Diffusion coefficient of a lattice gas whose particles have two internal states

Each site of an infinite chain is empty (0) or holds one particle, in state X or Y. Strings of adjacent sites change at these rates:
X0 ⇌ 0X: 1 both ways
Y0 ⇌ 0Y: 1 both ways
X0 ⇌ 0Y: 2 forward, 2/3 back
0X ⇌ Y0: 2 forward, 2/3 back
In equilibrium the sites are independent, and 0, X, Y have probabilities 3/7, 1/7, 3/7. Particles are conserved, so there is no gap: if nothing else is conserved, hydrodynamics predicts that a wave of small wave number k relaxes at the rate Dk². Bound the Green–Kubo coefficient D.

Bounds are rounded outwards (lower ones down, upper ones up). Percentages come from the printed bounds, and the one after “at least” is rounded down.

The density is 4/7, and the particle number's variance per site is χ = 12/49. By the Varadhan–Spohn formula, Dχ is the infimum of ΣPc(d + δG)². The sum is over the forward moves, of probability P, rate c and particle displacement d, and δG is the change in any weighted count G of local patterns. G = 0 gives Dχ ≤ (3/49) + (9/49) + (3/49)(2) + (3/49)(2) = 24/49, so D ≤ 2.

Upper bounds. Let N count a pattern, with * for any site. Scaling one count optimally removes b²/A, where b = ΣPc·d·δG and A = ΣPc·δG². For G = N(XY) − N(YX), the flux Pc splits by (d, δG) as (−1, −1): 108/2401, (−1, 0): 162/2401, (−1, 1): 24/2401, (1, −2): 9/2401, (1, −1): 132/2401, (1, 0): 534/2401, (1, 1): 180/2401, (1, 2): 27/2401. The distinct gains from a pattern of up to 3 sites that contains no 0, alone or less its mirror image:
G | b | A | D ≤
N(XY) | 12/343 | 258/2401 | 1.954
N(XXY) | 12/2401 | 0.01719 | 1.995
N(XYY) | 36/2401 | 0.04972 | 1.982
N(XY) − N(YX) | 24/343 | 12/49 | 1.919
N(XXY) − N(YXX) | 24/2401 | 12/343 | 1.989
N(XYY) − N(YYX) | 72/2401 | 36/343 | 1.966
Together, N(XY) − N(YX) and N(X*Y) − N(Y*X) have A = [[588,−252], [−252,792]]/2401 and b = (24/343, 0). The weights −A⁻¹b = (−44/133, −2/19) remove b·A⁻¹b, and give D ≤ 1.906.

Lower bounds. Take other reversible rates a, of either sign, on the same moves, such that forward minus backward rates in a window equal h(window less its last site) − h(window less its first). Then ΣPa·δG = 0 for every G, and Cauchy–Schwarz gives Dχ ≥ (ΣPad)²/Σ(Pa²/c).
With each rule padded to 2 sites, take a = 1 for X0→0X, 5 for Y0→0Y, 6 for X0→0Y, −6 for 0X→Y0. Then h = 7[X] + 7[Y], where brackets test a pattern. So Dχ ≥ (12/7)²/(48/7), and D ≥ 7/4.
With each rule padded to 4 sites, take a = 21 for 0X00→00X0, 13 for 0X0X→00XX, 13 for 0X0Y→00XY, 13 for XX00→X0X0, 5 for XX0X→X0XX, 5 for XX0Y→X0XY, 13 for YX00→Y0X0, 5 for YX0X→Y0XX, 5 for YX0Y→Y0XY, 21 for 0Y00→00Y0, 24 for 0Y0X→00YX, 24 for 0Y0Y→00YY, 24 for XY00→X0Y0, 27 for XY0X→X0YX, 27 for XY0Y→X0YY, 24 for YY00→Y0Y0, 27 for YY0X→Y0YX, 27 for YY0Y→Y0YY, 42 for 0X00→00Y0, 48 for 0X0X→00YX, 48 for 0X0Y→00YY, 27 for XX00→X0Y0, 33 for XX0X→X0YX, 33 for XX0Y→X0YY, 27 for YX00→Y0Y0, 33 for YX0X→Y0YX, 33 for YX0Y→Y0YY, −42 for 00X0→0Y00, −27 for 00XX→0Y0X, −27 for 00XY→0Y0Y, −48 for X0X0→XY00, −33 for X0XX→XY0X, −33 for X0XY→XY0Y, −48 for Y0X0→YY00, −33 for Y0XX→YY0X, −33 for Y0XY→YY0Y. Then h = 63[*X*] − 23[*XX] − 23[*XY] + 35[*Y*] + 5[*YX] + 5[*YY] + 2[X*X] + 2[X*Y] − 23[XX*] + 21[XXX] + 21[XXY] + 5[XY*] − 7[XYX] − 7[XYY] + 2[Y*X] + 2[Y*Y] − 23[YX*] + 21[YXX] + 21[YXY] + 5[YY*] − 7[YYX] − 7[YYY]. So Dχ ≥ (3336/343)²/(208.03), and D ≥ 1.856.

Optimizing over all patterns, or all such rates, within a window:
sites | independent choices of a | D ≥ | D ≤ | seconds
2 | 2 | 1.750 | 1.919 | <0.01
3 | 4 | 1.750 | 1.905 | 0.01
4 | 13 | 1.857 | 1.901 | 0.2
5 | 35 | 1.857 | 1.900 | 0.9
6 | 110 | 1.881 | – | 0.7

So 1.881 ≤ D ≤ 1.900, a width of 1.0% of the upper bound. The uncorrelated estimate G = 0 is too high by at least 5.2%. With the same rates at other densities (a on 5 sites, G on 4):
density | bound from G = 0 | D ≥ | D ≤
4/31 | 2.000 | 1.967 | 1.980
4/13 | 2.000 | 1.923 | 1.950
4/5 | 2.000 | 1.799 | 1.852
12/13 | 2.000 | 1.769 | 1.821